Choosing N-representability conditions beyond P, Q and G: 4 electrons in 4 orbitals of the molecule N=C(N)SN with its C–N3 bond stretched to 3.20 Å

The molecule CH₅N₃S (SMILES N=C(N)SN, with its heavy atoms numbered from the left), with its C–N3 bond stretched from 1.35 to 3.20 Å. Bond lengths in Å: N1–C 1.25; C–S 1.82. We keep 4 electrons in 4 localized RHF/6-31G* orbitals, and freeze the other 44. Filled in the mean field: 1 = σ(N3–C–S), 2 = π(N1–C). Empty: 3 = π*(N1–C), 4 = σ*(N1–C–N3).

H = Σ h_pq E_pq + ½ Σ (pq|rs)(E_pq E_rs − δ_qr E_ps), where E_pq = a_p†a_q + b_p†b_q, and a and b annihilate up and down electrons. Our bounds are for this finite model, defined by these rounded integrals, with h_pq = h_qp, (pq|rs) = (qp|rs) = (rs|pq) and all others zero. All energies are in millihartree.
h11 = −1163, h22 = −1489, h33 = −1162, h44 = −1144, h12 = 1, h13 = 1, h14 = 190, h23 = 36, h34 = −1
(11|11) = 353, (11|22) = 247, (11|33) = 276, (11|44) = 362, (22|22) = 524, (22|33) = 499, (22|44) = 338, (33|33) = 527, (33|44) = 371, (44|44) = 426
(12|12) = 4, (13|13) = 8, (14|14) = 157, (23|23) = 146, (24|24) = 9, (34|34) = 17
(11|14) = 22, (11|23) = −48, (22|13) = −1, (22|14) = −109, (22|23) = 54, (22|34) = −1, (33|13) = −1, (33|14) = −130, (33|23) = −6, (44|13) = −1, (44|14) = −28, (44|23) = −40
(12|13) = −5, (12|24) = −5, (12|34) = 7, (13|14) = 1, (13|23) = 1, (13|24) = 6, (13|34) = −10, (14|23) = 35, (23|24) = −1, (23|34) = −1, (24|34) = −6

How cheaply can we bound the energy E of the lowest singlet to within 0.7? The variational 2-RDM (two-electron reduced density matrix) lower bound, or bootstrap, is a semidefinite program. Its unknowns are the one- and two-body moments (expectation values), and it minimizes ⟨H⟩ under conditions that the true state meets. The moments that it finds, the minimizer, need not be those of any state. They can be taken real, and averaged over spin rotations. We start with the sum rules ⟨N⟩ = 4, ⟨E_pq N⟩ = 4⟨E_pq⟩ and ⟨S²⟩ = 0, and with ⟨O†O⟩ ≥ 0 for every O that removes two electrons (the P condition), adds two (Q) or moves one (G). At each step we try further conditions, going on to larger ones, up to a limit, if none gains much. We shortlist them by their results, and from that list keep the cheapest that meets the target, or else the cheapest that gains at least half as much as the best.

For orbital 1, say, α1 = a1†a1, β1 = b1†b1, α1′ = 1 − α1, n1 = E11, m1 = 2 − n1, S1 is its spin, and z1, s1 and d1 project on zero, single and double occupation. A configuration lists the number of electrons in each orbital. The upper bound comes from a truncated configuration-interaction (CI) trial state, here CI in the configurations 2200, 0202, 2020, 0022, 1111 and 1201, at −3524.70. Its main configurations, with their weights rounded down, are 2200 87.9%, 0202 8.3%, 2020 2.9%, 1111 0.30%, 0022 0.29%, 1201 0.18%. We build several such states with the help of full CI, which is affordable here, and pick one with a small error. Full CI also guides the search, by showing how much is left to gain. Numbers are computed in floating point unless they are called proved. Proved bounds are rounded outwards. Unproved energies and gains can be off by 1 in their last digit, as we round them so that they add up. Working uses the printed numbers, an expectation value given without working uses the unrounded moments, and a 0 may be a small number rounded.

Step 1. P, Q and G give −3527.02, which leaves a gap of 2.32. We show a few of the moments, rounded, in units of 10⁻⁴. We mostly pick ones that differ a lot from the trial state's, or that a test below depends on.
moment | meaning | trial state | minimizer
m1m2 | holes in σ(N3–C–S) times holes in π(N1–C) | 149 | 359
m1n3 | holes in σ(N3–C–S) times electrons in π*(N1–C) | 149 | 356
m2n4 | holes in π(N1–C) times electrons in σ*(N1–C–N3) | 149 | 358
n3n4 | electrons in π*(N1–C) times electrons in σ*(N1–C–N3) | 149 | 354
E32² | a pair from π(N1–C) to π*(N1–C) | −3514 | −3641
E21E43 | electrons from σ(N3–C–S) to π(N1–C) and from π*(N1–C) to σ*(N1–C–N3) | −500 | −834
E31E42 | electrons from σ(N3–C–S) to π*(N1–C) and from π(N1–C) to σ*(N1–C–N3) | −366 | −842
Against the trial state, the minimizer changes the terms of H that move no electrons by +3.93. Among the others, it saves most on moving two electrons from σ(N3–C–S) and π(N1–C) to π*(N1–C) and σ*(N1–C–N3) (−1.89), then a pair from π(N1–C) to π*(N1–C) (−1.86), then a pair from σ(N3–C–S) to σ*(N1–C–N3) (−1.13).
With K = n3 + n4 electrons excited, ⟨K(K − 1)⟩/⟨K⟩ would be 1 for double excitations alone. It is 1.09 in the trial state and 1.27 in the minimizer, whose excitations come in larger bunches.

Erdahl's T1 condition is ⟨O†O + OO†⟩ ≥ 0 for any sum O of products of three annihilators. The three-body terms cancel. T2 is like T1, but for products of a creator followed by two annihilators. The negative eigenvalues of the whole T1 matrix, over spin orbitals, add up to −750 in those units, with most weight on products of the orbitals 234 (21%), 134 (19%), 123 (19%) and 124 (19%). Those of T2 add up to −4325, led by 4†14 (6%), 2†14 (6%), 4†23 (6%) and 1†23 (6%).

To find the numbered tests, we scan thousands of simple inequalities at the minimizer, and pick a few that it breaks, favouring short ones with a large estimated gain. For contrast, we sometimes add one that it meets.

(1) This tests the amplitude for moving two electrons from σ(N3–C–S) and π*(N1–C) to π(N1–C) and σ*(N1–C–N3) with the T2 operators u = E43a2 and v = E12a2, writing (u,v) for ⟨u†v + vu†⟩.
(u,u) = ⟨n3 − ½ m2n3 + ½ m2n4 − ½ n3n4 − 2 S3·S4⟩ = 734 − ½(1457) + ½(358) − ½(354) − 2(1) = 5.5
(v,v) = ⟨½ m1 + z2 − ½ m1m2⟩ = ½(1822) + 360 − ½(359) = 1091.5
(u,v) = ⟨½ E21E43⟩ = ½(−834) = −417
For O = 4u + v, (O,O) = 16(5.5) + 1091.5 + 8(−417) = −2156.5, which is impossible. The trial state gives 82.

(2) Let T = S1 + S3 + S4, the spin of σ(N3–C–S), π*(N1–C) and σ*(N1–C–N3), and X = s1 − s3 − s4. If just 1 is singly occupied, X = 1 and a spin is left over, so T² ≥ ¾. Otherwise X ≤ 0. So T² ≥ ¾X.
⟨T² − ¾X⟩ = ⟨(3/2) s3 + (3/2) s4 + 2 S1·S3 + 2 S1·S4 + 2 S3·S4⟩ = (3/2)(10) + (3/2)(21) + 2(0) + 2(−17) + 2(1) = 14.5, so it holds. The trial state gives 46.

T2′ extends T2 by letting each of its two squares add its own single annihilators, on any of the same orbitals, to O. Braces limit O to some orbitals. Doublet or quartet limits O to that spin. We can ask that a few orbitals have a positive reduced density matrix, with only the electron numbers and spins that the other orbitals can complete. Its higher moments are new unknowns, shared with any other condition on those orbitals.
A condition's cost is its number of Lagrange multipliers: one for an equation or inequality, and r(r + 1)/2 for each spin block with r rows, which makes 424 for P, Q and G. Its least eigenvalue is that of its matrix at the current minimizer, in the moments' units, with a row for each distinct product of operators. Its gain is the rise in the bound when we add it and solve again. A density matrix has a row for each allowed state. Higher moments are chosen to make the least eigenvalue as large as possible, even where kept conditions share them.
To search for good orbitals for a type of condition, we estimate the gains of many choices, solve with up to three of the most promising, and list the best. Other candidates may just take the orbitals of a numbered test. In all we solve with 12 conditions, and list 6.
condition | cost | least eigenvalue | gain
(1) with any coefficients | 3 | −135 | 0.84
quartet T1 | 10 | 0 | 0.00
density matrix of {1,4} | 15 | −0.29 | 0.00
quartet T2 on {1,2,3} | 45 | −18 | 0.32
density matrix of {1,3,4} | 78 | −3.5 | 0.41
T2′ on {1,4} | 81 | −0.74 | 0.00
We keep (1) with any coefficients, and the gap falls to 1.48.

Step 2.
moment | meaning | trial state | minimizer
z2 | π(N1–C) empty | 321 | 338
m1n4 | holes in σ(N3–C–S) times electrons in σ*(N1–C–N3) | 3498 | 3546
m2n3 | holes in π(N1–C) times electrons in π*(N1–C) | 1313 | 1374
S2·S3 | spin correlation of π(N1–C) and π*(N1–C) | −5 | −23
E41E32 | electrons from σ(N3–C–S) to σ*(N1–C–N3) and from π(N1–C) to π*(N1–C) | −715 | −1035

The negative eigenvalues of T2 add up to −1427, led by 1†23 (8%), 3†14 (7%), 4†23 (7%) and 2†14 (7%).

(3) This tests the amplitude for moving an electron from π(N1–C) to π*(N1–C) with the T2 operators u = E42a3 and v = E43a3.
(u,u) = ⟨n3 − ½ m2n3 + ½ m2n4 − ½ n3n4 − 2 S2·S4⟩ = 706 − ½(1374) + ½(190) − ½(180) − 2(17) = −10, which is already impossible
(v,v) = ⟨½ n4 + d3 − ½ n3n4⟩ = ½(1802) + 332 − ½(180) = 1143
(u,v) = ⟨½ E32n3 + ½ E42E34⟩ = ½(75) + ½(104) = 89.5
For O = 12u − v, (O,O) = 144(−10) + 1143 − 24(89.5) = −2445, which is impossible. The trial state gives 1975.

(4) This tests the amplitude for moving a pair from σ(N3–C–S) to π(N1–C) with the T1 operators u = a1b1a4 and v = a2b2a4.
(u,u) = ⟨α1β1α4 + α1′β1′α4′⟩ = ⟨½ n4 + z1 − ½ m1n4⟩ = ½(1802) + 875 − ½(3546) = 3
(v,v) = ⟨α2β2α4 + α2′β2′α4′⟩ = ⟨½ n4 + z2 − ½ m2n4⟩ = ½(1802) + 338 − ½(190) = 1144
(u,v) = ⟨a2†b2†b1a1⟩ = ⟨½ E21²⟩ = ½(208) = 104
For O = 13u − v, (O,O) = 169(3) + 1144 − 26(104) = −1053, which is impossible. The trial state gives 1133. Mixing in 1053/2186 ≈ 48% of the trial state would repair it, so alone it can close at most that much of the gap.

(5) The spin of π(N1–C) can't pair fully with σ(N3–C–S) and π*(N1–C) at once. They have spin j ≤ 1, and its product with a spin ½ is at least −(j + 1)/2. So S2·(S1 + S3) ≥ −s2.
⟨s2 + S1·S2 + S2·S3⟩ = 35 + (−20) + (−23) = −8, which is impossible. The trial state gives 3.4.

Three sets in braces give the orbitals for each of O's three factors.
We solve with 17 conditions, and list 10.
condition | cost | least eigenvalue | gain
(4) alone | 1 | – | 0.05
(3) with any coefficients | 3 | −16 | 0.05
quartet T2 on {1,2} | 3 | 4.0 | 0.00
(5) for every choice of orbitals | 12 | – | 0.04
density matrix of {2,4} | 15 | −4.0 | 0.04
T2 on {2,3}†{1}{1,4} | 24 | −12 | 0.17
density matrix of {1,2,3} | 78 | −3.5 | 0.31
density matrix of {1,2,4} | 78 | −2.6 | 0.33
density matrix of {1,3,4} | 78 | −2.3 | 0.32
T2′ on {2,4} | 81 | −14 | 0.03
We keep T2 on {2,3}†{1}{1,4}, and the gap falls to 1.31.

Step 3.
moment | meaning | trial state | minimizer
m2 | holes in π(N1–C) | 672 | 717
m2n3 | holes in π(N1–C) times electrons in π*(N1–C) | 1313 | 1372
S2·S3 | spin correlation of π(N1–C) and π*(N1–C) | −5 | −17
E21E43 | electrons from σ(N3–C–S) to π(N1–C) and from π*(N1–C) to σ*(N1–C–N3) | −500 | −605
E41E32 | electrons from σ(N3–C–S) to σ*(N1–C–N3) and from π(N1–C) to π*(N1–C) | −715 | −951

The negative eigenvalues of T1 add up to −184, led by 123 (18%), 124 (18%), 234 (17%) and 134 (13%). Those of T2 add up to −999, led by 1†23 (9%), 4†23 (7%), 3†14 (7%) and 2†14 (7%).

(6) This tests the amplitude for moving two electrons from σ(N3–C–S) and π*(N1–C) to π(N1–C) and σ*(N1–C–N3) with the T2 operators u = E12a3, v = E43a3, w = E12a2 and x = E21a3.
(u,u) = ⟨m2 − ½ m1m2 + ½ m1n3 − ½ m2n3 − 2 S1·S2⟩ = 75
(v,v) = ⟨½ n4 + d3 − ½ n3n4⟩ = 1175
(w,w) = ⟨½ m1 + z2 − ½ m1m2⟩ = 1180
(x,x) = ⟨m1 − ½ m1m2 − ½ m1n3 + ½ m2n3 − 2 S1·S2⟩ = 2410
(u,v) = ⟨½ E21E43⟩ = −302
(u,w) = ⟨−½ E32m2 + ½ E32m1 − ½ E31E12⟩ = −64
(u,x) = ⟨E21²⟩ = 199
(v,w) = 0
(v,x) = ⟨½ E12E43⟩ = −22
(w,x) = 0
For O = 16u + 4v + w − x, (O,O) = 256(75) + 16(1175) + 1180 + 2410 + 128(−302) + 32(−64) − 32(199) + 8(0) − 8(−22) − 2(0) = −5306, which is impossible. The trial state gives 5304.

We solve with 11 conditions, and list 5.
condition | cost | least eigenvalue | gain
quartet T2 on {1,2} | 3 | 6.1 | 0.00
quartet T1 | 10 | 0 | 0.00
(6) for every choice of orbitals | 24 | – | 0.08
T2 on {1,4}†{2,3}{2,3} | 39 | −10 | 0.16
density matrix of {1,2,4} | 78 | −2.0 | 0.31
We keep T2 on {1,4}†{2,3}{2,3}, and the gap falls to 1.15.

Step 4.
moment | meaning | trial state | minimizer
m1m2 | holes in σ(N3–C–S) times holes in π(N1–C) | 149 | 91
m2n3 | holes in π(N1–C) times electrons in π*(N1–C) | 1313 | 1370
n3n4 | electrons in π*(N1–C) times electrons in σ*(N1–C–N3) | 149 | 90
E41n3 | an electron from σ(N3–C–S) to σ*(N1–C–N3), times electrons in π*(N1–C) | 0 | 63
E41E32 | electrons from σ(N3–C–S) to σ*(N1–C–N3) and from π(N1–C) to π*(N1–C) | −715 | −918
Against the trial state, the minimizer changes the terms of H that move no electrons by +2.30. Among the others, it saves most on moving two electrons from σ(N3–C–S) and π(N1–C) to π*(N1–C) and σ*(N1–C–N3) (−1.30), then an electron from π(N1–C) to π*(N1–C) (−1.08), then a pair from π(N1–C) to π*(N1–C) (−0.82).

The negative eigenvalues of T1 add up to −120, led by 134 (19%), 124 (19%), 234 (18%) and 123 (13%). Those of T2 add up to −672, led by 1†23 (8%), 3†23 (7%), 4†14 (7%) and 3†14 (7%).

(7) This tests the amplitude for moving an electron from σ(N3–C–S) to σ*(N1–C–N3) with the T1 operators u = a1a2b3, v = a2a3b4, w = a1b1a4 and x = b2a3a4.
(u,u) = ⟨α1α2β3 + α1′α2′β3′⟩ = ⟨½ n3 + ¼ m1m2 − ¼ m1n3 − ¼ m2n3 + ⅓ S1·S2 − ⅓ S1·S3 − ⅓ S2·S3⟩ = 5
(v,v) = ⟨α2α3β4 + α2′α3′β4′⟩ = ⟨½ m2 − ¼ m2n3 − ¼ m2n4 + ¼ n3n4 + ⅓ S2·S3 − ⅓ S2·S4 − ⅓ S3·S4⟩ = 9
(w,w) = ⟨α1β1α4 + α1′β1′α4′⟩ = ⟨½ n4 + z1 − ½ m1n4⟩ = 4
(x,x) = ⟨β2α3α4 + β2′α3′α4′⟩ = ⟨½ m2 − ¼ m2n3 − ¼ m2n4 + ¼ n3n4 − ⅓ S2·S3 − ⅓ S2·S4 + ⅓ S3·S4⟩ = 5
(u,v) = ⟨−a3†b4†b3a1⟩ = ⟨−⅙ E41n3 − ⅓ E31E43⟩ = −9
(u,w) = ⟨−a4†b1†b3a2⟩ = ⟨−⅙ E12E43 − ⅓ E42E13⟩ = 7
(u,x) = 0
(v,w) = 0
(v,x) = ⟨−a2†b4†b2a4⟩ = ⟨⅔ S2·S4⟩ = 6
(w,x) = ⟨−a3†b2†b1a1⟩ = ⟨−½ E21E31⟩ = 1
For O = 4u + 3v − 2w − x, (O,O) = 16(5) + 9(9) + 4(4) + 5 + 24(−9) − 16(7) − 8(0) − 12(0) − 6(6) + 4(1) = −178, which is impossible. The trial state gives 101. So alone it can close at most 178/279 ≈ 64% of the gap.

We solve with 14 conditions, and list 6.
condition | cost | least eigenvalue | gain
(7) alone | 1 | – | 0.05
quartet T2 on {1,2} | 3 | 5.0 | 0.00
T2 on {1,4}†{1}{2,3} | 46 | −3.1 | 0.06
density matrix of {1,3,4} | 78 | −1.6 | 0.25
T2′ on {1,2} | 81 | 5.0 | 0.00
T1 on {1,2}{1,4}{3,4} | 88 | −9.3 | 0.15
We keep the density matrix of {1,3,4}, and the gap falls to 0.90.

Step 5.
moment | meaning | trial state | minimizer
m2 | holes in π(N1–C) | 672 | 705
S2·S3 | spin correlation of π(N1–C) and π*(N1–C) | −5 | −15
E32 | an electron from π(N1–C) to π*(N1–C) | 22 | −270
E41m2 | an electron from σ(N3–C–S) to σ*(N1–C–N3), times holes in π(N1–C) | 0 | 47
E12E43 | electrons from π(N1–C) to σ(N3–C–S) and from π*(N1–C) to σ*(N1–C–N3) | 0 | −43

The negative eigenvalues of T1 add up to −97, led by 124 (19%), 134 (19%), 234 (16%) and 123 (14%). Those of T2 add up to −519, led by 1†23 (9%), 2†14 (7%), 3†14 (7%) and 4†14 (7%).

(8) This tests the amplitude for moving two electrons from π(N1–C) and π*(N1–C) to σ(N3–C–S) and σ*(N1–C–N3) with the T1 operators u = a1b1a4, v = a1b2a3, w = b2a3a4 and x = a1a4b4.
(u,u) = ⟨α1β1α4 + α1′β1′α4′⟩ = ⟨½ n4 + z1 − ½ m1n4⟩ = 5
(v,v) = ⟨α1β2α3 + α1′β2′α3′⟩ = ⟨½ n3 + ¼ m1m2 − ¼ m1n3 − ¼ m2n3 − ⅓ S1·S2 + ⅓ S1·S3 − ⅓ S2·S3⟩ = 24
(w,w) = ⟨β2α3α4 + β2′α3′α4′⟩ = ⟨½ m2 − ¼ m2n3 − ¼ m2n4 + ¼ n3n4 − ⅓ S2·S3 − ⅓ S2·S4 + ⅓ S3·S4⟩ = 8
(x,x) = ⟨α1α4β4 + α1′α4′β4′⟩ = ⟨½ m1 + d4 − ½ m1n4⟩ = 4
(u,v) = ⟨a4†b1†b2a3⟩ = ⟨⅓ E12E43 + ⅙ E42E13⟩ = −14
(u,w) = ⟨−a3†b2†b1a1⟩ = ⟨−½ E21E31⟩ = −3
(u,x) = ⟨b4†b1α1′ − b4†b1α4⟩ = ⟨−½ E41n4 + ½ E41m1⟩ = 1
(v,w) = ⟨−a4†a1β2′ + a4†a1α3⟩ = ⟨−⅓ E41m2 + ⅙ E41n3 + ⅙ E42E21 − ⅙ E31E43⟩ = −6
(v,x) = ⟨−a4†b4†b2a3⟩ = ⟨−½ E42E43⟩ = −1
(w,x) = ⟨a1†b4†b2a3⟩ = ⟨⅙ E12E43 + ⅓ E42E13⟩ = −6
For O = 4u + 3v + 3w + 2x, (O,O) = 16(5) + 9(24) + 9(8) + 4(4) + 24(−14) + 24(−3) + 16(1) + 18(−6) + 12(−1) + 12(−6) = −200, which is impossible. The trial state gives 170.

We solve with 16 conditions, and list 9.
condition | cost | least eigenvalue | gain
quartet T1 | 10 | 0 | 0.00
(8) with any coefficients | 10 | −5.3 | 0.02
(8) for every choice of orbitals | 24 | – | 0.02
T2 on {1}†{1,4}{2,3} | 46 | −3.0 | 0.06
density matrix of {1,2,3} | 78 | −0.81 | 0.13
T2′ on {1,2} | 81 | 7.7 | 0.00
density matrices of {1,2,3} and {1,2,4} | 156 | −0.81 | 0.14
all of T1 | 220 | −14 | 0.23
T2′ on {3,4}†{4}{1,2,3} | 231 | −5.6 | 0.05
We keep all of T1, and the gap falls to 0.67.

These five additions cost 364, and meet the target. Leaving out each addition in turn would lose 0.00, 0.00, 0.00, 0.10 and 0.23. So T2 on {1,4}†{2,3}{2,3}, the costliest that the target can spare, could now be dropped, which would save 39 and leave a gap of 0.67. For comparison, P, Q and G would leave 0.77 with all of T1 at a cost of 220, or 0.52 with all of T2′ at a cost of 2928.

For the conditions that we kept, the Lagrange multipliers write H as a constant plus terms with nonnegative expectation values (a sum-of-squares certificate, too long to print). Rounding them and the trial state, checking in exact arithmetic and rounding the result outwards proves −3525.38 ≤ E ≤ −3524.70.
Evaluating the certificate in the trial state shows where the remaining gap is, rounded so as to add up: 0.01 in P, 0.02 in Q, 0.24 in G, 0.18 in the density matrix of {1,3,4} and 0.22 in all of T1. The other conditions have under 0.01 each. Full CI gives −3525.17, so 0.47 of the gap is the trial state's own error.